Weighted Anderson clusters for a spin-(1, ½, 3/2) Heisenberg strip with three sites, one triangle and one pentagon per cell

Each cell n ∈ ℤ has spins aₙ, bₙ and cₙ of lengths 1, ½ and 3/2 (ħ = 1), and

H = Σₙ [aₙ·bₙ + aₙ·cₙ + cₙ·aₙ₊₁ + bₙ·bₙ₊₁ + cₙ·cₙ₊₁].

Bound the ground-state energy per cell, e, by sharing each coupling among its copies in a finite cluster, equally and then optimally.

Gaps come from the printed, rounded bounds.

If the translates of K add up to H, then e is at least K's lowest level. All bounds are verified and rounded outwards. On the consecutive sites b₁, c₁, a₂, b₂, c₂ (written b₁…c₂), equal shares give

K = a₂·b₂ + a₂·c₂ + c₁·a₂ + b₁·b₂ + c₁·c₂.

For total spin 0, with b₁ + c₁ and b₁ + c₁ + a₂ of lengths (1, 1), (2, 1), (1, 2) or (2, 2), the matrix is [[−31/8, −√5/8, 3√5/8, −3√5/8], [−√5/8, −31/8, 1/8, 3/8], [3√5/8, 1/8, −35/8, 3/8], [−3√5/8, 3/8, 3/8, −39/8]]. The lowest sectors of K begin at −(19 + √17)/4 ≈ −5.781 for total spin 0 (4 multiplets), −5.217 for 1 (10), −4.063 for 2 (11) and −2.028 for 3 (8). So e ≥ −5.781.

On a₁…c₂, equal shares give

K = (1/2) (a₁·b₁ + a₂·b₂ + a₁·c₁ + a₂·c₂) + c₁·a₂ + b₁·b₂ + c₁·c₂.

The lowest sectors of K begin at −5.331 for total spin 0 (10 multiplets), −5.9238 for 1 (25), −5.9237 for 2 (29) and −4.450 for 3 (23). So e ≥ −5.924.

The lowest multiplet has ⟨a₁·b₁⟩ = −0.83 and ⟨a₂·b₂⟩ = −0.90; ⟨a₁·c₁⟩ = −1.40 and ⟨a₂·c₂⟩ = 0.57. To first order, moving part of a positive coupling to a copy with a higher mean raises the level, though the joint optimum need not follow this for every copy. Optimizing and rounding gives

K = 0.4 a₁·b₁ + 0.6 a₂·b₂ + 0.2 a₁·c₁ + 0.8 a₂·c₂ + c₁·a₂ + b₁·b₂ + c₁·c₂.

The lowest sectors of K begin at −5.221 for total spin 0, −5.6054 for 1, −5.107 for 2 and −3.654 for 3. So e ≥ −5.606. This cluster's −5.603 in the table below uses the shares before rounding.

Matrix-product states of bond dimension χ give e ≤ −3.941 (χ = 2), −4.317 (χ = 4), −4.421 (χ = 8), −4.507 (χ = 16), −4.555 (χ = 32) and −4.565 (χ = 48). For 8 of the 11 clusters tried, picked by their results, the table has the lower bound with equal shares, that level's total spin, and the bound with optimized shares. A gap is the distance to −4.565 as a fraction of |e| ≈ 4.565.

cluster | spins | states | equal shares | total spin | gap | optimized | gap | time
b₁…c₂ | 5 | 192 | −5.781 | 0 | 27% | −5.781 | 27% | 0.01 s
a₁…c₂ | 6 | 576 | −5.924 | 1 | 30% | −5.603 | 23% | 0.05 s
b₁…b₃ | 7 | 1152 | −6.058 | 3/2 | 33% | −5.509 | 21% | 0.08 s
a₁…a₃ | 7 | 1728 | −6.396 | 1 | 40% | −5.602 | 23% | 0.1 s
c₁…c₃ | 7 | 2304 | −5.112 | ½ | 12% | −4.952 | 8.5% | 0.1 s
b₁…c₃ | 8 | 4608 | −5.049 | 1 | 11% | −4.858 | 6.4% | 0.3 s
a₁…c₃ | 9 | 13824 | −5.372 | 0 | 18% | −4.852 | 6.3% | 1 s
c₁…b₄ | 9 | 13824 | −5.372 | 0 | 18% | −4.852 | 6.3% | 0.7 s

So −4.852 ≤ e ≤ −4.565. The lower bound comes from the row a₁…c₃, by a separate certificate that is not printed. The cluster a₁…a₃, which cuts c₀·a₁, b₀·b₁, c₀·c₁ on the left and a₃·b₃, a₃·c₃, b₂·b₃, c₂·c₃ on the right, leaves an optimized gap of 1.037, which is 2.7 times the 0.387 of c₁…c₃, which cuts a₁·c₁, b₁·b₂, c₀·c₁ on the left and c₃·a₄, b₃·b₄, c₃·c₄ on the right. On c₁…c₃ optimizing gains 0.160. With the rest kept equal, reweighting aₙ·bₙ alone recovers under 0.1% of the unrounded gain; aₙ·cₙ alone, 94%; cₙ·aₙ₊₁ alone, 94%; cₙ·cₙ₊₁ alone, under 0.1% (separate gains need not add up).

On c₁…b₄, the rounded shares below, listed from left to right, prove e ≥ −4.853. This cluster's −4.852 in the table above uses the shares before rounding. At the optimum, some state of the lowest level gives all copies of a term one mean. The means are uncertified.

term | copies' means at equal shares | new shares | common mean at the optimum | trial state
aₙ·bₙ | −0.63, −0.46, −0.85 | 0.39, 0.56, 0.05 | −0.692 | −0.809
aₙ·cₙ | −0.73, −2.16 | 0.57, 0.43 | −0.861 | −0.357
cₙ·aₙ₊₁ | −0.76, 1.12, −1.66 | 0.42, 0.57, 0.01 | −0.727 | −1.111
bₙ·bₙ₊₁ | −0.49, −0.15 | 0.61, 0.39 | −0.338 | −0.199
cₙ·cₙ₊₁ | −2.73, −2.34 | 0.5, 0.5 | −2.234 | −2.090

With coupling J on cₙ·cₙ₊₁, the cluster a₁…c₂ has these rounded best shares. The upper bounds use χ ≤ 16.

J | equal-share bound | shares of aₙ·bₙ | aₙ·cₙ | e ≥ | e ≤
0.25 | −4.520 | 0.4, 0.6 | 0.1, 0.9 | −4.251 | −3.939
0.5 | −4.648 | 0.35, 0.65 | 0.05, 0.95 | −4.309 | −3.775
1.5 | −7.529 | 0.3, 0.7 | 0.1, 0.9 | −7.027 | −5.660
2 | −9.237 | 0.5, 0.5 | 0, 1 | −8.75 | −6.965